How much frustration a ferromagnet on the anisotropic J₁–J₂ square lattice survives, J = (J₁, −1, −0.25)

Spins 1/2 sit on the infinite anisotropic J₁–J₂ square lattice (chains coupled by rungs and diagonals). Its 2D cell has one site (A), and A(1,0) is A shifted by (1,0) cells. Each cell's four bonds form three symmetry classes:
class 1, J₁ > 0: A–A(1,0) (making chains)
class 2, J₂ = −1: A–A(0,1) (making chains)
class 3, J₃ = −0.25: A–A(1,1), A–A(1,−1) (second neighbours, making separate nets)
H = Σ J Sᵢ·Sⱼ counts each bond once, with ħ = 1. Bound J₁*, the largest J₁ at which the fully polarized state is a ground state.

Bounds are rounded outwards (lower ones down, upper ones up). Gaps and percentages come from the printed bounds.

Let p₁, p₂, p₃ average the singlet projector Π = 1/4 − S·S by class. A cell's energy exceeds the polarized state's by −J₁p₁ + p₂ + 0.5 p₃. Three spins obey aΠ₁₂ + bΠ₂₃ ≥ Π₁₃/(1/a + 1/b) for a, b > 0, like conductances in series. The path A–A(1,1)–A(1,0) spans a class-1 bond. Sharing each ferromagnetic coupling among that path's symmetry copies gives 1 to its one class-2 bond and 1/2 to its one class-3 bond. So J₁* ≥ 1/(1 + 2) = 1/3.

To test magnons of long wavelength, tilt the spins by small angles proportional to u = 0 on A, growing by 1 and 0 per cell along the axes. A bond's Π is then proportional to (Δu)², and by class Σ(Δu)² is 1, 0 and 2 × 1² = 2. So J₁* ≤ (0.25 × 2)/1 = 1/2 = 0.5.

Each of these optimized states lies below the polarized one for J₁ over its entry, by interval arithmetic.
state | J₁* ≤
two magnons over 3000 nearby relative positions, with Bloch phases (0°, 0°) per cell | 0.491
three magnons over 9000 nearby relative positions, with Bloch phases (180°, 0°) per cell | 0.485
four magnons over 12000 nearby relative positions, with Bloch phases (0°, 0°) per cell | 0.485
two unentangled spins, repeated by (2,0) (0,1), with p₁ = 0.50 | 0.501
one 16-site cluster, repeated by (4,0) (0,4), with p₁ = 0.61 | 0.449
one 16-site and one 2-site cluster joined by four 4-site gates, repeated by (4,−1) (2,4), with p₁ = 0.64 | 0.436

Spread the coefficients of −J₁p₁ + p₂ + 0.5 p₃ over a cluster to make an operator W, perhaps with added terms whose weights cancel over equivalent places. If W ≥ 0, then summing its symmetry copies shows that no state lies below the polarized one, so J₁* ≥ J₁. Here are six of 50 clusters tried with tuned weights, each the best trade-off of bound and simplicity in its size range, except V, picked as a weaker contrast:
I, a tetrahedron with one of its twelve neighbours: A, A(−1,0), A(0,1), A(−1,1), A(−2,0)
II, a tetrahedron with four of its twelve neighbours: A, A(−1,0), A(0,1), A(−1,1), A(−2,0), A(−2,1), A(−1,−1), A(0,−1)
III, a triangle with eight of its twelve neighbours: A, A(−1,0), A(0,1), A(−1,1), A(0,−1), A(1,0), A(−1,−1), A(1,1), A(−2,0), A(−2,1), A(1,−1)
IV, A with its eight neighbours and four further sites: A, A(0,1), A(0,−1), A(1,0), A(−1,0), A(0,2), A(0,−2), A(2,0), A(−2,0), A(1,1), A(1,−1), A(−1,1), A(−1,−1)
V, a class-3 square with seven of its 17 neighbours and two further sites: A, A(1,1), A(2,0), A(1,−1), A(1,0), A(−1,0), A(3,0), A(−2,0), A(4,0), A(−1,1), A(−1,−1), A(3,1), A(3,−1)
VI, a tetrahedron with ten of its twelve neighbours: A, A(−1,0), A(0,1), A(−1,1), A(−2,0), A(−2,1), A(−1,−1), A(−1,2), A(0,−1), A(0,2), A(1,0), A(1,1), A(−2,−1), A(1,−1)
The table has the best J₁ at which a search by Newton's method certified each, to 0.001, with the number of free weights in brackets.
cluster | sites | equal weights | tuned weights | added pair terms | added four-site terms | gap relative to 0.436 | seconds
I | 5 | 0.369 | 0.378 (5) | none free | 0.378 (6) | 13% | 0.1
II | 8 | 0.365 | 0.397 (14) | 0.397 (20) | not run | 8.9% | 0.4
III | 11 | 0.380 | 0.408 (23) | 0.409 (44) | not run | 6.2% | 27
IV | 13 | 0.392 | 0.411 (7) | 0.414 (14) | not run | 5.0% | 11
V | 13 | 0.333 | 0.333 (5) | 0.333 (14) | not run | 24% | 4
VI | 14 | 0.376 | 0.414 (17) | 0.415 (35) | not run | 4.8% | 42

At J₁ = 0.41, number the sites of IV from 1 to 13 and share out these weights evenly:
Π, class 1, total −0.41: −0.18 over 1–4, 1–5; −0.18 over 2–10, 2–12, 3–11, 3–13; −0.05 over 4–8, 5–9
Π, class 2, total 1: 0.61 over 1–2, 1–3; 0.04 over 2–6, 3–7; 0.35 over 4–10, 4–11, 5–12, 5–13
Π, class 3, total 0.5: 0.23 over 1–10, 1–11, 1–12, 1–13; 0.21 over 2–4, 2–5, 3–4, 3–5; 0 over 6–10, 6–12, 7–11, 7–13; 0.06 over 8–10, 8–11, 9–12, 9–13
Interval Cholesky factorization proves W ≥ 0.000056 outside the polarized multiplet, where it vanishes, so J₁* ≥ 0.41. The table's 0.411 comes from a separate certificate at that J₁, with the weights tuned to seven decimals.

The best lower bound is the table's entry for VI with added pair terms, whose certificate isn't printed. So 0.415 ≤ J₁* ≤ 0.436. Cluster VI closes 80% of the distance from 1/3 to 0.436. The softest single magnon found would put the threshold at 0.500, which the state of one 16-site and one 2-site cluster joined by four 4-site gates proves too high by at least 0.064.